Casimir inequalities for a spin-(1, ½, 1) Heisenberg strip with three sites, one square and one hexagon per cell

Each cell n ∈ ℤ has spins aₙ, bₙ and cₙ of lengths 1, ½ and 1 (ħ = 1), and

H = Σₙ [aₙ·bₙ + bₙ·cₙ + aₙ·bₙ₊₁ + bₙ·cₙ₊₁ + cₙ·aₙ₊₂].

Bound the ground-state energy per cell, e, in exact rationals by adding angular momenta.

Bounds are rounded outwards (lower ones down, upper ones up), but a fraction's decimal after ≈ is rounded to the nearest. The gap and percentages come from the printed bounds, and the one after “at most” is rounded up.

Averaged over n, let x = ⟨aₙ·bₙ + bₙ·cₙ⟩/2, y = ⟨aₙ·bₙ₊₁ + bₙ·cₙ₊₁⟩/2 and z = ⟨cₙ·aₙ₊₂⟩, so that e = 2x + 2y + z. A block here is two groups of spins, with one coupling inside each and one between them. The pairs in a group of total length A add up to [A(A + 1) − Σs(s + 1)]/2, and groups of lengths A ≥ B have a scalar product in [−B(A + 1), AB]. A block's lowest level, averaged over its images under the lattice's symmetries, is a linear inequality on the means, and a linear program combines these.

Single bonds give x ≥ −1, y ≥ −1 and z ≥ −2, so e ≥ −2 − 2 − 2 = −6.

Blocks of three spins:
- b₁·(a₁ + c₁) ≥ −½×(2 + 1), so x ≥ −3/4 (the last optimum had −1).
- c₁·(b₁ + a₃) ≥ −1×(3/2 + 1), so x + z ≥ −5/2 (was −3).
- b₂·(a₁ + c₃) ≥ −½×(2 + 1), so y ≥ −3/4 (was −1).
Then e = x + (x + z) + 2y ≥ −3/4 − 5/2 − 3/2 = −19/4 = −4.75. An optimal point is x = −3/4, y = −3/4, z = −7/4.

Blocks of four spins:
- b₁·(a₁ + c₁ + c₂) ≥ −½×(3 + 1), so 2x + y ≥ −2 (was −9/4).
- b₂·(a₁ + a₂ + c₃) ≥ −½×(3 + 1), so x + 2y ≥ −2 (was −9/4).
- c₂·(b₁ + b₂ + a₄) ≥ −1×(2 + 1), so x + y + z ≥ −3 (was −13/4).
Then e = (1/3)(2x + y) + (1/3)(x + 2y) + (x + y + z) ≥ −2/3 − 2/3 − 3 = −13/3 ≈ −4.3333. An optimal point is x = −2/3, y = −2/3, z = −5/3.

Blocks of five spins:
- b₂·(a₁ + a₂ + c₂ + c₃) ≥ −½×(4 + 1), so x + y ≥ −5/4 (was −4/3).
Then e = (x + y) + (x + y + z) ≥ −5/4 − 3 = −17/4 = −4.25. An optimal point is x = −1/2, y = −3/4, z = −7/4. Such blocks of six gain nothing in x, y and z alone.

Bring in the uncoupled p = ⟨bₙ·aₙ₊₁ + cₙ·bₙ₊₁⟩/2, q = ⟨bₙ·bₙ₊₁⟩, r = ⟨bₙ·aₙ₊₂ + cₙ·bₙ₊₂⟩/2 and t = ⟨bₙ·aₙ₊₃ + cₙ·bₙ₊₃⟩/2, which must cancel in the end:
- With b₁ + b₂ + a₄ of length 0, 1 or 2, 2 c₂·(b₁ + b₂ + a₄) + b₁·b₂ + b₁·a₄ + b₂·a₄ is at least 0 − 7/4 = −7/4, −4 − 3/4 = −19/4 or −6 + 5/4 = −19/4, so 2x + 2y + 2z + q + r + t ≥ −19/4.
- With b₁ + c₁ + a₃ of length ½, 3/2 or 5/2, −3 b₂·(b₁ + c₁ + a₃) + b₁·c₁ + b₁·a₃ + c₁·a₃ is at least −3/4 − 2 = −11/4, −9/4 − 1/2 = −11/4 or −15/4 + 2 = −7/4, so x + z − 6p − 3q + r ≥ −11/4.
- With b₂ + a₃ of length ½ or 3/2, −3 b₁·(b₂ + a₃) + b₂·a₃ is at least −3/4 − 1 = −7/4 or −9/4 + 1/2 = −7/4, so p − 3q − 3r ≥ −7/4.
- With b₁ + b₂ of length 0 or 1, −a₄·(b₁ + b₂) + b₁·b₂ is at least 0 − 3/4 = −3/4 or −1 + 1/4 = −3/4, so q − r − t ≥ −3/4.
- b₁·a₄ ≤ ½×1, so t ≤ 1/2.
Then e = (38/39)(x + y) + (1/39)(x + 2y) + (19/39)(2x + 2y + 2z + q + r + t) + (1/39)(x + z − 6p − 3q + r) + (2/13)(p − 3q − 3r) + (2/39)(q − r − t) − (17/39)t ≥ −95/78 − 2/39 − 361/156 − 11/156 − 7/26 − 1/26 − 17/78 = −163/39 ≈ −4.1795. An optimal point is x = −1/2, y = −3/4, z = −131/78, p = 1/13, q = 7/39, r = 67/156, t = 1/2.

All two-group blocks of up to six among nine consecutive spins (ordered a₁, b₁, c₁, a₂, …), with 16 unknowns, give e ≥ −4.0793 from 15 inequalities, a separate certificate that is not printed. The uncoupled p, q, r and t were picked with hindsight, by trying subsets of the means in this program's certificate.

From above, take products of blocks in which two groups at full length are coupled to their least total spin. The projection theorem gives the moments, and a bond between blocks has their product. Periods of 1, 2 and 3 cells were searched.
- Single spins, repeated every cell: point a₁, c₁ up and b₁ down. Then x = −1/2, y = −1/2 and z = 1, so e ≤ −1.
- Pairs, repeated every two cells: couple a₁ with b₂ to total spin ½, pointing up, so that ⟨a₁·b₂⟩ = −1, ⟨aᶻ₁⟩ = 2/3 and ⟨bᶻ₂⟩ = −1/6; likewise c₁ with b₁, pointing down; couple c₂ with a₄ to a singlet, so that ⟨c₂·a₄⟩ = −2. Then x = (1/9 + 2×0 − 1)/4 = −2/9, y = (−1 + 2×0 + 1/9)/4 = −2/9 and z = (−4/9 − 2)/2 = −11/9, so e ≤ −19/9 ≈ −2.1111.
- Up to five spins, repeated every two cells: couple b₁ + a₄ (spin 3/2) with c₂ + b₄ (spin 3/2) to a singlet, so that, for example, ⟨b₁·b₄⟩ = −5/12, ⟨c₂·a₄⟩ = −5/3 and ⟨b₁·c₂⟩ = −5/6; couple c₁ with a₃ to a singlet, so that ⟨c₁·a₃⟩ = −2. Then x = (3×0 − 5/6)/4 = −5/24, y = (3×0 − 5/6)/4 = −5/24 and z = (−2 − 5/3)/2 = −11/6, so e ≤ −8/3 ≈ −2.6667.

Numerically, weighted clusters of 9 spins certify e ≥ −4.187 (0.2 s for the best cluster tried), and a matrix-product state of bond dimension 32 certifies e ≤ −3.528 (2 s). The gap between the rational bounds −4.0793 (from all two-group blocks) and −8/3 is 1.41, about 40% of |e| ≈ 3.528. By the numerical bounds, the rational lower bound's own error is at most 40% of that gap.

The matrix-product state has x = −0.518, y = −0.498, z = −1.495, p = −0.007, q = 0.120, r = 0.360 and t = 0.350 (uncertified). Its excess over −163/39, which includes its own error, is the sum of each inequality's slack times its multiplier:

inequality | slack | multiplier | product
x + y ≥ −5/4 | 0.234 | 38/39 | 0.228
x + 2y ≥ −2 | 0.486 | 1/39 | 0.012
2x + 2y + 2z + q + r + t ≥ −19/4 | 0.558 | 19/39 | 0.272
x + z − 6p − 3q + r ≥ −11/4 | 0.779 | 1/39 | 0.020
p − 3q − 3r ≥ −7/4 | 0.303 | 2/13 | 0.047
q − r − t ≥ −3/4 | 0.160 | 2/39 | 0.008
t ≤ 1/2 | 0.150 | 17/39 | 0.065

These products, from the rounded means, add up to 0.652.

With coupling J on the z bonds, e = 2x + 2y + Jz. Leaving out the uncoupled pairs, the inequalities above give:

J | optimal x, y, z | e ≥
0 to 2 | −1/2, −3/4, −7/4 | −5/2 − (7/4)J
2 to 4 | −1/2, −1/2, −2 | −2 − 2J